Completing the square for LiH₆⁸⁺ as a hexagonal pyramid

Nuclei 1–6 (charge 1) are at height z = 0, 0.8 from the z axis, at azimuths 0°, 60°, …, 300°; nucleus 7 (charge 3) is at (0,0,0.96). They are held fixed. An electron in ℝ³, at distances r₁, …, r₇ from them, has H = −½Δ − 1/r₁ − … − 1/r₆ − 3/r₇ in atomic units. We bound its ground energy E from below by an inequality that holds point by point.

Bounds are rounded outwards (lower ones down, upper ones up), and the proved floor on W also leaves a small margin. Gaps, and the percentages of them closed, come from the printed numbers.

For any real vector field F, ‖∇ψ + Fψ‖² ≥ 0 shows that E is at least the infimum of W = V + ½div F − ½|F|², V being H's potential. With unit vectors uᵢ pointing away from the nuclei, div uᵢ = 2/rᵢ. So F = u₁ + u₂ + u₃ + u₄ + u₅ + u₆ + 3u₇ cancels V exactly, but reaches |F| = 9 far away and proves only E ≥ −40.5.

The point group C₆v makes the sites within {1–6} equivalent. The distances are
site | to 1 | to 2 | to 3 | to 4 | to 5 | to 6 | to 7
1 | 0 | 0.8 | 1.39 | 1.6 | 1.39 | 0.8 | 1.25
7 | 1.25 | 1.25 | 1.25 | 1.25 | 1.25 | 1.25 | 0

Keep those cusps but let F = Σ fᵢuᵢ weaken with tᵢ = rᵢ/(rᵢ + 1). Then V + ½div F = Σ [(fᵢ − Zᵢ)/rᵢ + ½uᵢ·∇fᵢ], Zᵢ being the charges. Tuning the coefficients, and then searching among round ones nearby, gives
f₁ = 1 − 2.4t₁ − 6.1t₁² + 4.2t₁(t₂+t₆) + 0.6t₁(t₃+t₅) − 2.4t₁t₄ + 0.9t₁t₇,
f₇ = 3 − 1.7t₇ − 6.2t₇² + 0.9t₇(t₁+t₂+t₃+t₄+t₅+t₆),
and the others by symmetry. Far away every t is 1, so Σ fᵢ = 6×0.6 + 0.5 = 4.1 and W = −8.405. At some nearer points, in floating point, with W from the two rounded columns before it:
point | all tᵢ | all fᵢ | V + ½div F | ½F² | W
centroid | 0.45 0.45 0.45 0.45 0.45 0.45 0.45 | 0.33 0.33 0.33 0.33 0.33 0.33 2.06 | −8.369 | 1.495 | −9.864
midway 1–2 | 0.29 0.29 0.51 0.59 0.59 0.51 0.54 | 0.70 0.70 −0.07 0.36 0.36 −0.07 1.61 | −7.624 | 2.058 | −9.682
midway 1–7 | 0.38 0.46 0.54 0.56 0.54 0.46 0.38 | 0.51 0.25 0.15 0.24 0.15 0.25 2.45 | −7.584 | 1.873 | −9.457
midway 1–3 | 0.41 0.29 0.41 0.51 0.55 0.51 0.51 | 0.29 0.73 0.29 0.19 0.38 0.19 1.75 | −8.215 | 1.491 | −9.706
midway 1–4 | 0.44 0.44 0.44 0.44 0.44 0.44 0.49 | 0.35 0.35 0.35 0.35 0.35 0.35 1.86 | −8.195 | 1.721 | −9.916
At a nucleus W stays finite, but can depend on the direction of approach: −8.32 ± 1.27 at 1 and −8.18 ± 1.07 at 7. The lowest value that a search finds is −9.927, at the distances 0.80, 0.81, 0.81, 0.80, 0.80, 0.80, 1.0 from the nuclei. Points prove nothing between them, so interval arithmetic covers space, up to symmetry, with about 50000 boxes, and proves W ≥ −9.94 in all of them and beyond. Hence E ≥ −9.94.

W is concave in the coefficients, so tuning them is a convex problem. The proved floors below come from unrounded coefficients, tuned with a penalty on their size and a margin far away to spare boxes; the last column is the optimum without those, on sample points and uncertified. If ten million boxes give no proof, the penalty is raised, and the table counts only the last try. Gaps are measured from the top of −9.585 ≤ E ≤ −9.566, which 18 Sturmian shells give in 2.2 s.
terms in fᵢ | coefficients | E ≥ | gap/(−E) | boxes | time | optimum
tᵢ | 2 | −13.4 | 40% | 2000 | 0.3 s | −13.3
up to tᵢ² | 4 | −12.4 | 30% | 2000 | 0.3 s | −12.3
up to tᵢ⁴ | 8 | −10.53 | 10% | 20000 | 0.4 s | −10.51
up to tᵢ², tᵢtⱼ | 9 | −9.92 | 3.7% | 60000 | 1.0 s | −9.89
up to tᵢ³, tᵢtⱼ | 11 | −9.73 | 1.7% | 300000 | 2.6 s | −9.72
up to tᵢ⁴, tᵢtⱼ, tᵢ²tⱼ, tᵢtⱼ² | 23 | −9.601 | 0.37% | 7000000 | 39 s | −9.598

From the optimum −12.3, two more powers of tᵢ close 65% of the gap, and the products tᵢtⱼ instead close 88%. Leaving out one product and its symmetric partners lowers the optimum −9.89 to −10.61 for t₁t₇ (1.25 apart), but widens the fourth row's optimal gap by under a fifth for t₁t₂ (0.8 apart), t₁t₃ (1.39 apart) or t₁t₄ (1.6 apart).